Rydberg blockade on a 17-site fragment of the face-centred cubic lattice, at detuning Δ = 6

Among 17 atoms, the blockaded pairs are 1–6, 1–8, 2–5, 2–6, 3–12, 3–13, 4–10, 4–12, 5–6, 5–15, 6–8, 6–14, 6–15, 7–9, 8–9, 8–14, 9–10, 9–11, 10–12, 10–17, 12–13, 12–16, 12–17, 13–16. No such pair may be doubly excited. In units of half the Rabi frequency, H = −Σ σˣᵢ − Δk on the allowed configurations, where k counts excited atoms and Δ = 6. Bound the lowest energy E₀.

Bounds, including those on Hψ/ψ, ⟨k⟩ and the cliques' levels, are rounded outwards (lower ones down, upper ones up). Widths come from the printed bounds.

Keeping the blockade only inside the cliques {1}, {2}, {3,13}, {4,10,12}, {5,6,15}, {7,9}, {8,14}, {11}, {16}, {17} enlarges the space, which can only lower the energy. Each clique is then a superatom whose drive grows as √size, with lowest level −(6 + √(36 + 4×3))/2 > −6.465, −(6 + √(36 + 4×2))/2 > −6.317 and −(6 + √(36 + 4×1))/2 > −6.163, so E₀ ≥ −2×6.465 − 3×6.317 − 5×6.163 = −62.696.

Off-diagonal elements are ≤ 0, so E₀ ≥ min Hψ/ψ for any ψ > 0 (Barta). The N(k) configurations with k excitations leave at most F(k) atoms free to be excited. Take ψ = 3.5ᵏ. Then Hψ/ψ (last column) is lowest for an excited set that leaves the most free:
k | N | such a set | its free atoms | F | −k/3.5 − 6k − 3.5F ≥
0 | 1 | {} | {1…17} | 17 | −59.5
1 | 17 | {7} | {1…6,8,10…17} | 15 | −58.79
2 | 112 | {7,11} | {1…6,8,10,12…17} | 14 | −61.58
3 | 374 | {1,2,14} | {3,4,7,9…13,15,16,17} | 11 | −57.36
4 | 716 | {1,2,14,15} | {3,4,7,9…13,16,17} | 10 | −60.15
5 | 852 | {1,2,7,11,14} | {3,4,10,12,13,15,16,17} | 8 | −59.43
6 | 649 | {1,2,7,11,14,15} | {3,4,10,12,13,16,17} | 7 | −62.22
7 | 315 | {1,2,3,4,14,15,16} | {7,9,11,17} | 4 | −58
8 | 93 | {1,2,3,4,14,15,16,17} | {7,9,11} | 3 | −60.79
9 | 15 | {1,2,3,4,7,11,14,15,16} | {17} | 1 | −60.08
10 | 1 | {1,2,3,4,7,11,14,15,16,17} | {} | 0 | −62.86
So this ψ gives E₀ ≥ −62.86. From above, ψ = 8.9ᵏ weights the rows by N×79.21ᵏ, mostly k = 8 (1.2%), k = 9 (15.7%) and k = 10 (83.0%). The unrounded weights give ⟨k⟩ ≥ 9.816, so E₀ ≤ −(6 + 2/8.9)⟨k⟩ ≤ −61.10.

Now let ψ be any function of k. Barta gives E₀ ≥ −61.81 if every ratio r(k) = ψ(k+1)/ψ(k) has F(k)r(k) ≤ 61.81 − 6k − k/r(k−1). Rounding each down:
  r(0) = 61.81/17 → 3.635
  r(1) = (61.81 − 6 − 1/3.635)/15 → 3.702
  r(2) = (61.81 − 12 − 2/3.702)/14 → 3.519
  r(3) = (61.81 − 18 − 3/3.519)/11 → 3.905
  r(4) = (61.81 − 24 − 4/3.905)/10 → 3.678
  r(5) = (61.81 − 30 − 5/3.678)/8 → 3.806
  r(6) = (61.81 − 36 − 6/3.806)/7 → 3.461
  r(7) = (61.81 − 42 − 7/3.461)/4 → 4.446
  r(8) = (61.81 − 48 − 8/4.446)/3 → 4.003
  r(9) = (61.81 − 54 − 9/4.003)/1 → 5.561
and finally 61.81 − 60 − 10/5.561 ≈ 0.012 ≥ 0. This is a tridiagonal eigenproblem with squared off-diagonals (k+1)F(k) = 17, 30, 42, 44, 50, 48, 49, 32, 27, 10. Rayleigh's upper bound replaces F(k) by its mean (k+1)N(k+1)/N(k), giving 17, 2²×112/17 ≈ 26.4, 3²×374/112 ≈ 30.1, 4²×716/374 ≈ 30.6, 5²×852/716 ≈ 29.7, 6²×649/852 ≈ 27.4, 7²×315/649 ≈ 23.8, 8²×93/315 ≈ 18.9, 9²×15/93 ≈ 13.1, 10²×1/15 ≈ 6.67.

Or each excited atom brings its own factor:
atoms | neighbours | factor | true occupation ≈
7, 11 | 7: {9} | 6.09 | 0.97
1, 4, 14, 17 | 1: {6,8} | 6.07 | 0.97
2, 3, 15, 16 | 2: {5,6} | 6.07 | 0.97
5, 13 | 5: {2,6,15} | 0.16 | <0.0001
8, 10 | 8: {1,6,9,14} | 0.16 | <0.0001
9 | 9: {7,8,10,11} | 0.16 | <0.0001
6, 12 | 6: {1,2,5,8,14,15} | 0.054 | <0.0001
Of the 3145 configurations, none is worse than the first of these three:
  {1,2,3,4,14,15,16,17} excited, {7,9,11} free: −48 − 8/6.07 − 2×6.09 − 0.16 ≥ −61.658
  {1,2,14,15} excited, {3,4,7,9…13,16,17} free: −24 − 4/6.07 − 4×6.07 − 2×6.09 − 3×0.16 − 0.054 ≥ −61.653
  none excited, all free: −8×6.07 − 5×0.16 − 2×0.054 − 2×6.09 ≥ −61.648
So E₀ ≥ −61.658, against −62.86 with one factor.

Barta's and Rayleigh's bounds, each optimized separately, with parameters counted after symmetry and widths relative to the 1.623304 that driving provably gains below −60:
  ψ(k), from the two tridiagonal eigenvalues (10 parameters): [−61.8013, −61.1067], 43%
  a factor per excited atom (7 parameters, 0.1 s): [−61.6462, −61.6232], 1.4%
  × a function of k (16 parameters, 0.1 s): [−61.6270, −61.6232], 0.23%
  × a factor per free atom (20 parameters, 0.3 s): [−61.623316, −61.623304], <0.001%
  × second-neighbour pair factors (30 parameters, 0.5 s): [−61.623310, −61.623304], <0.001%
  eigenvector (all 3145 configurations): [−61.623305, −61.623304]

Eigenvectors also give E₀ ≥ −59.1902 at Δ = 5.75 and −64.0615 at 6.25. By concavity in Δ, the ground state's ⟨k⟩ lies between 4(61.623304 − 59.1902) = 9.732416 and 4(64.0615 − 61.623304) = 9.752784. So a measurement finds the one maximum independent set with probability ≥ ⟨k⟩ − 9 ≥ 0.732416 (numerically 0.77).